Ranking 4 shapes of H₇⁶⁺

Shape I: Sites 1–7 are fixed at (0,0,1), (0,1,1), (0,2,1), (1,1,0), (1,1,1), (1,1,2) and (2,1,1), in units of 1.6.
Shape II: Sites 1–7 are fixed at (0,1,0), (1,0,0), (1,1,0), (1,1,1), (1,1,2), (1,2,1) and (2,1,1), in units of 1.6.
Shape III: Sites 1–7 are fixed at (0,0,0), (0,0,1), (0,1,1), (1,0,1), (1,1,0), (1,1,1) and (1,1,2), in units of 1.6.
Shape IV: Sites 1–7 are fixed at (0,1,0), (0,1,1), (1,0,1), (1,1,0), (1,1,1), (1,2,1) and (2,1,1), in units of 1.6.
Each site holds a proton. An electron in ℝ³ has H = −½Δ − Σ Zᵢ/rᵢ in atomic units, Zᵢ being the 7 charges and rᵢ its distances to them. How do I, II, III and IV rank by the ground energy E, and by E + U with the nuclear repulsion U?

Bounds are rounded outwards (lower ones down, upper ones up). Differences and the percentage come from the printed bounds.

First, each one's point group, its repulsion, and the upper bound from an atomic orbital exp(−Zᵢrᵢ) on the best site:
I (C₂v): U = 6/1.6 + 6/√5.12 + 4/√7.68 + 3/3.2 + 2/√12.8 is in [9.3415, 9.3416]. Site 5 feels the potential 4/1.6 + 2/2.26 ≈ 3.38, and gives E ≤ −3.58.
II (Cs): U = 6/1.6 + 8/√5.12 + 2/√7.68 + 1/3.2 + 4/√12.8 is in [9.4377, 9.4378]. Site 4 feels the potential 4/1.6 + 2/2.26 ≈ 3.38, and gives E ≤ −3.58.
III (Cs): U = 7/1.6 + 9/√5.12 + 3/√7.68 + 1/3.2 + 1/√15.36 is in [10.0026, 10.0027]. Site 6 feels the potential 4/1.6 + 1/2.26 + 1/2.77 ≈ 3.30, and gives E ≤ −3.51.
IV (Cs): U = 7/1.6 + 9/√5.12 + 2/√7.68 + 2/3.2 + 1/√12.8 is in [9.9786, 9.9787]. Site 5 feels the potential 5/1.6 + 1/2.26 ≈ 3.57, and gives E ≤ −3.72.

By Lieb's monotonicity theorem, E can't fall if none of the 21 distances shrinks. No matching of equal nuclei does that for any two of I, II, III and IV.

Write E = −k²/2. Relative to −½Δ + k²/2, each k/rᵢ has the eigenvalue 1/n on the nth shell of Sturmians (hydrogen orbitals with exponent k) about its site. Raising these to 1/(N+1) past shell N can only strengthen the attraction, and dropping them only weaken it, so finite matrices enclose E (Birman–Schwinger). The table has these enclosures, and how many of the 6 pairs they order.
N | I | II | III | IV | by E | by E+U | time
2 | [−4.83, −2.32] | [−4.84, −2.36] | [−4.88, −2.52] | [−4.88, −2.51] | 0 | 0 | 70 ms
4 | [−3.92, −3.60] | [−3.94, −3.61] | [−4.08, −3.82] | [−4.10, −3.86] | 0 | 4 | 90 ms
6 | [−3.879, −3.841] | [−3.896, −3.855] | [−4.045, −4.011] | [−4.070, −4.038] | 4 | 6 | 0.2 s
8 | [−3.872, −3.855] | [−3.888, −3.871] | [−4.038, −4.023] | [−4.063, −4.049] | 5 | 6 | 0.9 s
10 | [−3.8683, −3.8599] | [−3.8851, −3.8767] | [−4.0348, −4.0274] | [−4.0606, −4.0533] | 6 | 6 | 3.6 s

With the best bounds above, the differences in E are III − IV in [0.018, 0.034], II − III in [0.142, 0.159] and I − II in [0.008, 0.026]. So IV < III < II < I. The widest enclosure is 4.5% of the least difference between IV and I, 0.185. Despite a smaller U, IV binds the electron better than III. The single orbitals wrongly put I below III and II below III. The differences in E + U are II − I in [0.070, 0.088], IV − II in [0.356, 0.373] and III − IV in [0.042, 0.058]. So I < II < IV < III.